Completing the square for a linear rotor in an axial field

(a) A linear rotor has H = L² + V with V = cos θ − 2 cos²θ, in units of its rotational constant. E₀ is its lowest energy. Bound E₀ from below by factorizing H, and from above by a trial state.
(b) As in (a), with V = 2 cos θ − 2 cos²θ.
(c) As in (a), with V = 4 cos θ − 2 cos²θ.

Bounds are rounded outwards (lower ones down, upper ones up). Gaps, and the percentages by which bounds miss, come from the rounded numbers as printed.

(a) The ground state has no node, so work among functions of θ alone. Here ∇²ψ = ψ″ + ψ′ cot θ, with weight sin θ. With c = cos θ ∈ [−1, 1], V = c − 2c².

For real W(θ), integrating ‖ψ′ + Wψ‖² by parts gives H = A†A + U, with A = d/dθ + W and U = V + div W − W², where div W = W′ + W cot θ. As A†A ≥ 0, E₀ ≥ inf U, and a number lies under U if the difference can be written with no negative term.

With W = ac sin θ, U = a²c⁴ + (−a² + 3a − 2)c² + c − a, and inf U is largest near a = 0.914. For W = c sin θ,
  div W = 3c² − 1 and W² = c² − c⁴
  U = c⁴ + c − 1
  U + 59/40 = c⁴ + c + 19/40 = (c² − 2/5)² + (4/5)(c + 5/8)² + 1/400 ≥ 0
so E₀ ≥ −59/40 = −1.475.

With W = (bc + a) sin θ, U = b²c⁴ + 2abc³ + (a² − b² + 3b − 2)c² + (−2ab + 2a + 1)c − a² − b, and inf U is largest near a = −0.551 and b = 0.505. For W = (12c/25 − 13/25) sin θ,
  div W = 36c²/25 − 26c/25 − 12/25 and W² = −144c⁴/625 + 312c³/625 − c²/25 − 312c/625 + 169/625
  U = 144c⁴/625 − 312c³/625 − 13c²/25 + 287c/625 − 469/625
  U + 28/25 = (c + 3/4)²[(1 − c)(384/625 − 144c/625) + 2/625] + (c/125 + 111/5000) ≥ 0
so E₀ ≥ −28/25 = −1.12.

Upper bound. The mean energy of any trial state is at least E₀. Take ψ = 1 − 3c/5, so that ψ′ = (3/5) sin θ. Averaging over the normalized measure, ⟨cⁿ⁺²⟩/⟨cⁿ⟩ = (n + 1)/(n + 3) and odd moments vanish, so ⟨c²⟩ = 1/3 and ⟨c⁴⟩ = 1/5. Then
  norm = ⟨9c²/25 − 6c/5 + 1⟩ = 3/25 + 1 = 28/25
  kinetic = ⟨−9c²/25 + 9/25⟩ = −3/25 + 9/25 = 6/25
  potential = ⟨−18c⁴/25 + 69c³/25 − 16c²/5 + c⟩ = −18/125 − 16/15 = −454/375
and E₀ ≤ (6/25 − 454/375)/(28/25) = −13/15 < −0.8666.

A more flexible state does better. Take ψ = 1 − 3c/4 + c²/2, so that ψ′ = (3/4 − c) sin θ. With ⟨c⁶⟩ = 1/7 as well,
  norm = ⟨c⁴/4 − 3c³/4 + 25c²/16 − 3c/2 + 1⟩ = 1/20 + 25/48 + 1 = 377/240
  kinetic = ⟨−c⁴ + 3c³/2 + 7c²/16 − 3c/2 + 9/16⟩ = −1/5 + 7/48 + 9/16 = 61/120
  potential = ⟨−c⁶/2 + 7c⁵/4 − 31c⁴/8 + 73c³/16 − 7c²/2 + c⟩ = −1/14 − 31/40 − 7/6 = −1691/840
and E₀ ≤ (61/120 − 1691/840)/(377/240) = −2528/2639 < −0.9579.

So −1.1200 ≤ E₀ ≤ −0.9579, a gap of 7.9% of the zero-point energy (2.04). Numerically (uncertified) E₀ ≈ −0.96338. On the same scale the lower bounds −1.4750 and −1.1200 miss it by 25% and 7.7%, and the upper bounds −0.8666 and −0.9579 by 4.7% and 0.27%. In the numerical state, and for the last W, ⟨A†A⟩ makes up 4% of E₀ + 28/25 and ⟨U + 28/25⟩ the other 96%.

(b) With c = cos θ ∈ [−1, 1], V = 2c − 2c².

With W = a sin θ, U = (a² − 2)c² + (2a + 2)c − a², and inf U is largest near a = −1.00. For W = −sin θ,
  div W = −2c and W² = 1 − c²
  U = −c² − 1
  U + 2 = 1 − c² ≥ 0
so E₀ ≥ −2.

With W = (bc + a) sin θ, U = b²c⁴ + 2abc³ + (a² − b² + 3b − 2)c² + (−2ab + 2a + 2)c − a² − b, and inf U is largest near a = −1.02 and b = 0.243. For W = (c/4 − 1) sin θ,
  div W = 3c²/4 − 2c − 1/4 and W² = −c⁴/16 + c³/2 − 15c²/16 − c/2 + 1
  U = c⁴/16 − c³/2 − 5c²/16 + c/2 − 5/4
  U + 63/40 = c⁴/16 − c³/2 − 5c²/16 + c/2 + 13/40 = (c + 3/4)²[(1 − c)(17/32 − c/16) + 3/256] + (5c/256 + 401/20480) ≥ 0
so E₀ ≥ −63/40 = −1.575.

Upper bound. Take ψ = 1 − c, so that ψ′ = sin θ. Averaging over the normalized measure, ⟨cⁿ⁺²⟩/⟨cⁿ⟩ = (n + 1)/(n + 3) and odd moments vanish, so ⟨c²⟩ = 1/3 and ⟨c⁴⟩ = 1/5. Then
  norm = ⟨c² − 2c + 1⟩ = 1/3 + 1 = 4/3
  kinetic = ⟨−c² + 1⟩ = −1/3 + 1 = 2/3
  potential = ⟨−2c⁴ + 6c³ − 6c² + 2c⟩ = −2/5 − 2 = −12/5
and E₀ ≤ (2/3 − 12/5)/(4/3) = −13/10 = −1.3.

A more flexible state does better. Take ψ = 1 − 3c/2 + c², so that ψ′ = (3/2 − 2c) sin θ. With ⟨c⁶⟩ = 1/7 as well,
  norm = ⟨c⁴ − 3c³ + 17c²/4 − 3c + 1⟩ = 1/5 + 17/12 + 1 = 157/60
  kinetic = ⟨−4c⁴ + 6c³ + 7c²/4 − 6c + 9/4⟩ = −4/5 + 7/12 + 9/4 = 61/30
  potential = ⟨−2c⁶ + 8c⁵ − 29c⁴/2 + 29c³/2 − 8c² + 2c⟩ = −2/7 − 29/10 − 8/3 = −1229/210
and E₀ ≤ (61/30 − 1229/210)/(157/60) = −1604/1099 < −1.459.

So −1.575 ≤ E₀ ≤ −1.459, a gap of 4.6% of the zero-point energy (2.52). Numerically (uncertified) E₀ ≈ −1.4823. On the same scale the lower bounds −2.000 and −1.575 miss it by 21% and 3.7%, and the upper bounds −1.300 and −1.459 by 7.2% and 0.92%. In the numerical state, and for the last W, ⟨A†A⟩ makes up 4% of E₀ + 63/40 and ⟨U + 63/40⟩ the other 96%.

(c) With c = cos θ ∈ [−1, 1], V = 4c − 2c².

With W = a sin θ, U = (a² − 2)c² + (2a + 4)c − a², and inf U is largest near a = −1.60. For W = −(8/5) sin θ,
  div W = −16c/5 and W² = 64/25 − 64c²/25
  U = 14c²/25 + 4c/5 − 64/25
  U + 498/175 = 14c²/25 + 4c/5 + 2/7 = (14/25)(c + 5/7)² ≥ 0
so E₀ ≥ −498/175 > −2.846.

Upper bound. Take ψ = 1 − c, so that ψ′ = sin θ. Averaging over the normalized measure, ⟨cⁿ⁺²⟩/⟨cⁿ⟩ = (n + 1)/(n + 3) and odd moments vanish, so ⟨c²⟩ = 1/3 and ⟨c⁴⟩ = 1/5. Then
  norm = ⟨c² − 2c + 1⟩ = 1/3 + 1 = 4/3
  kinetic = ⟨−c² + 1⟩ = −1/3 + 1 = 2/3
  potential = ⟨−2c⁴ + 8c³ − 10c² + 4c⟩ = −2/5 − 10/3 = −56/15
and E₀ ≤ (2/3 − 56/15)/(4/3) = −23/10 = −2.3.

A more flexible state does better. Take ψ = 1 − 2c + 3c²/2, so that ψ′ = (2 − 3c) sin θ. With ⟨c⁶⟩ = 1/7 as well,
  norm = ⟨9c⁴/4 − 6c³ + 7c² − 4c + 1⟩ = 9/20 + 7/3 + 1 = 227/60
  kinetic = ⟨−9c⁴ + 12c³ + 5c² − 12c + 4⟩ = −9/5 + 5/3 + 4 = 58/15
  potential = ⟨−9c⁶/2 + 21c⁵ − 38c⁴ + 36c³ − 18c² + 4c⟩ = −9/14 − 38/5 − 6 = −997/70
and E₀ ≤ (58/15 − 997/70)/(227/60) = −4358/1589 < −2.742.

So −2.846 ≤ E₀ ≤ −2.742, a gap of 3.3% of the zero-point energy (3.20). Numerically (uncertified) E₀ ≈ −2.7976. On the same scale the lower bound misses it by 1.5%, and the upper bounds −2.300 and −2.742 by 16% and 1.7%. In the numerical state, ⟨A†A⟩ makes up 6% of E₀ + 498/175 and ⟨U + 498/175⟩ the other 94%.